Ground-state phase diagram of the hard-core lattice gas on the centred rectangular lattice

The infinite centred rectangular lattice consists of the integer points (x, y) with x + y even, with metric R² = x² + 2y². Each site has an occupation n = 0 or 1, and H = Σ V nᵢnⱼ − Σ μ nᵢ, counting each pair once, with couplings labelled by symmetry class. No two particles may form a pair of class 1, 2 or 3.

class | R² | example | pairs per site
1 | 3 | (0,0) to (1,1) | 2
2 | 4 | (0,0) to (2,0) | 1
3 | 8 | (0,0) to (0,2) | 1
5 | 12 | (0,0) to (2,2) | 2
6 | 16 | (0,0) to (4,0) | 1

Bound the ground-state energy per site, E₀, for all real V₅, V₆ and μ.

With spatial averages θ = ⟨n⟩ and P = ⟨nᵢnⱼ⟩, the energy per site is E = −μθ + 2V₅P₅ + V₆P₆. An inequality that holds in every state of a small cluster can be averaged over all the cluster's symmetry images. That makes it a linear constraint on these moments in any configuration, periodic or not. Below, a, b, c, … are the values on a cluster's sites, in order, and brackets give the classes of their pairs.

On the pair a (0,0), b (4,0) [in class 6], L₁ = ⟨b(1−a)⟩ = θ − P₆ ≥ 0.
On the triangle a (−2,0), b (2,0), c (0,2) [ac, bc in class 5; ab in 6], the integer N = a+b−c has ⟨N⟩ = θ and ⟨N²⟩ = 3θ − 4P₅ + 2P₆, so N(N−1) ≥ 0 gives L₂ = θ − 2P₅ + P₆ ≥ 0.
On a (0,0), b (2,0), c (−1,1), d (1,1), e (3,1), f (0,2), g (2,2), add these lines, whose means follow the arrows:
  −(a + b + d + f + g) → −5θ
  ag + bf → 2P₅
  −ce → −P₆
Over 15 allowed states the least sum is −1, so L₃ = 1 − 5θ + 2P₅ − P₆ ≥ 0.

These, with the obvious P₅ ≥ 0 and P₆ ≥ 0, enclose a polytope with 5 vertices. As E is linear, its least value at a vertex bounds E₀ from below.

vertex | k with Lₖ = 0 | θ | P₅ | P₆ | E
I | 1, 2 | 0 | 0 | 0 | 0
II | 1, 2, 3 | 1/4 | 1/4 | 1/4 | (2V₅ + V₆ − μ)/4
III | 2, 3 | 1/4 | 1/8 | 0 | (V₅ − μ)/4
IV | 3 | 1/5 | 0 | 0 | −μ/5
V | 1, 3 | 1/6 | 0 | 1/6 | (V₆ − μ)/6

Periodic structures realize these:
I: the empty lattice.
II: particles only at (0,0), with periods (2,2), (2,−2) (4-site cell).
III: particles only where 3x − y ≡ 0 mod 8 (4-site cell).
IV: particles only where 2x + y ≡ 0 mod 5 (5-site cell).
V: particles only where 3x − y ≡ 0 mod 12 (6-site cell).

As all 5 are realized, the bound is always exact. A realized vertex is a ground state wherever no adjacent vertex (in brackets) is lower:
I: 2V₅ + V₆ ≥ μ (II), V₅ ≥ μ (III), μ ≤ 0 (IV), V₆ ≥ μ (V).
II: μ ≥ 2V₅ + V₆ (I), V₅ + V₆ ≤ 0 (III), μ ≥ 6V₅ + V₆ (V).
III: μ ≥ V₅ (I), V₅ + V₆ ≥ 0 (II), μ ≥ 5V₅ (IV).
IV: μ ≥ 0 (I), 5V₅ ≥ μ (III), 5V₆ + μ ≥ 0 (V).
V: μ ≥ V₆ (I), 6V₅ + V₆ ≥ μ (II), 5V₆ + μ ≤ 0 (IV).

The last table starts from the box in which each moment has its own range, and admits the Lₖ by cluster size. It counts the region's vertices and those that a structure realizes. The searches whose results were kept took 0.06 s, with candidate clusters and inequalities already listed.

inequalities | vertices | realized | relative volume
none | 8 | 1 | 411
up to 2 sites | 6 | 1 | 206
up to 3 sites | 5 | 1 | 103
up to 7 sites | 5 | 5 | 1.00